The saturation field of a Heisenberg magnet on a graph of five sites and seven bonds

Site i has spin sᵢ and spin vector Sᵢ (ħ = 1). When −BΣᵢ Sᵢᶻ is added, the fully polarized state is a ground state exactly when B ≥ B*. Enclose B* for
  (a) H = S₁·S₂ + S₁·S₃ + S₂·S₃ + S₂·S₄ + S₂·S₅ + S₃·S₄ + S₃·S₅, with all spins 1
  (b) H = 3S₁·S₂ + 3S₁·S₃ + S₂·S₃ + 3S₂·S₄ + 3S₂·S₅ + 3S₃·S₄ + 3S₃·S₅, with all spins 1/2
  (c) H = S₁·S₂ + S₁·S₃ + S₂·S₃ + S₂·S₄ + S₂·S₅ + S₃·S₄ + S₃·S₅, with all spins 1/2
  (d) H = S₁·S₂ + S₁·S₃ + S₂·S₃ + S₂·S₄ + S₂·S₅ + S₃·S₄ + S₃·S₅, with spin 1/2 on sites 1, 4 and 5; 5/2 on sites 2 and 3

(a) Put nᵢ = sᵢ − Sᵢᶻ ≥ 0 and let J be the couplings. Counted from the polarized state, the energy is Σ Jnᵢnⱼ + Σ (B − Σⱼ Jsⱼ)nᵢ plus the transverse exchange. With |A|² = A†A, that exchange is the cross part of W/2, where
  W = (1/3)|3S₁⁺ + S₂⁺ + S₃⁺|² + (1/3)|S₂⁺ + S₃⁺ + 3S₄⁺|² + (1/3)|S₂⁺ + S₃⁺ + 3S₅⁺|².
The rest of W is Σ κᵢSᵢ⁻Sᵢ⁺, and Sᵢ⁻Sᵢ⁺ = nᵢ(2sᵢ + 1 − nᵢ) ≤ 2sᵢnᵢ. Both W and Σ Jnᵢnⱼ are nonnegative and can be dropped. So no number of flips lowers the energy once B ≥ Σⱼ Jsⱼ + κᵢsᵢ at every site:
site | Σⱼ Jsⱼ | κᵢ | field
1 | 2 | 3 | 5
2 | 4 | 1/3 + 1/3 + 1/3 = 1 | 5
3 | 4 | 1/3 + 1/3 + 1/3 = 1 | 5
4 | 2 | 3 | 5
5 | 2 | 3 | 5
So B* ≤ 5.

One magnon, made by Σ uᵢSᵢ⁻, lowers the energy if B < Σ Jsᵢsⱼ(uᵢ − uⱼ)²/Σ sᵢuᵢ². With u = (−1, −1, 4, −1, −1),
  B* ≥ [4·5²]/[4·1² + 4²] = 5. The bounds meet, so B* = 5.

(b) Now
  W = |3S₁⁺ + S₂⁺ + S₃⁺|² + |S₂⁺ + S₃⁺ + 3S₄⁺|² + (1/3)|3S₂⁺ − S₃⁺ + 3S₅⁺|² + (2/3)|2S₃⁺ + 3S₅⁺|².
It is enough that B reach these fields:
site | Σⱼ Jsⱼ | κᵢ | field
1 | 3 | 9 | 15/2
2 | 5 | 1 + 1 + 3 = 5 | 15/2
3 | 5 | 1 + 1 + 1/3 + 8/3 = 5 | 15/2
4 | 3 | 9 | 15/2
5 | 3 | 3 + 6 = 9 | 15/2
So B* ≤ 15/2.

With u = (−2, 3, 3, −2, −2),
  B* ≥ [(9/2)·5²]/[(3/2)·2² + 3²] = 15/2 = 7.5. The bounds meet, so B* = 15/2 = 7.5.

(c) Now
  W = (1/3)|3S₁⁺ + S₂⁺ + S₃⁺|² + (1/3)|S₂⁺ + S₃⁺ + 3S₄⁺|² + (1/3)|S₂⁺ + S₃⁺ + 3S₅⁺|².
It is enough that B reach these fields:
site | Σⱼ Jsⱼ | κᵢ | field
1 | 1 | 3 | 5/2
2 | 2 | 1/3 + 1/3 + 1/3 = 1 | 5/2
3 | 2 | 1/3 + 1/3 + 1/3 = 1 | 5/2
4 | 1 | 3 | 5/2
5 | 1 | 3 | 5/2
So B* ≤ 5/2.

With u = (−1, −1, 4, −1, −1),
  B* ≥ [5²]/[2·1² + (1/2)·4²] = 5/2 = 2.5. The bounds meet, so B* = 5/2 = 2.5.

(d) Now
  W = (1/3)|3S₁⁺ + S₂⁺ + S₃⁺|² + (1/3)|S₂⁺ + S₃⁺ + 3S₄⁺|² + (1/3)|S₂⁺ + S₃⁺ + 3S₅⁺|².
It is enough that B reach these fields:
site | Σⱼ Jsⱼ | κᵢ | field
1 | 5 | 3 | 13/2
2 | 4 | 1/3 + 1/3 + 1/3 = 1 | 13/2
3 | 4 | 1/3 + 1/3 + 1/3 = 1 | 13/2
4 | 5 | 3 | 13/2
5 | 5 | 3 | 13/2
So B* ≤ 13/2.

With u = (0, 1, −1, 0, 0),
  B* ≥ [(15/2)·1² + (25/4)·2²]/[5·1²] = 13/2 = 6.5. The bounds meet, so B* = 13/2 = 6.5.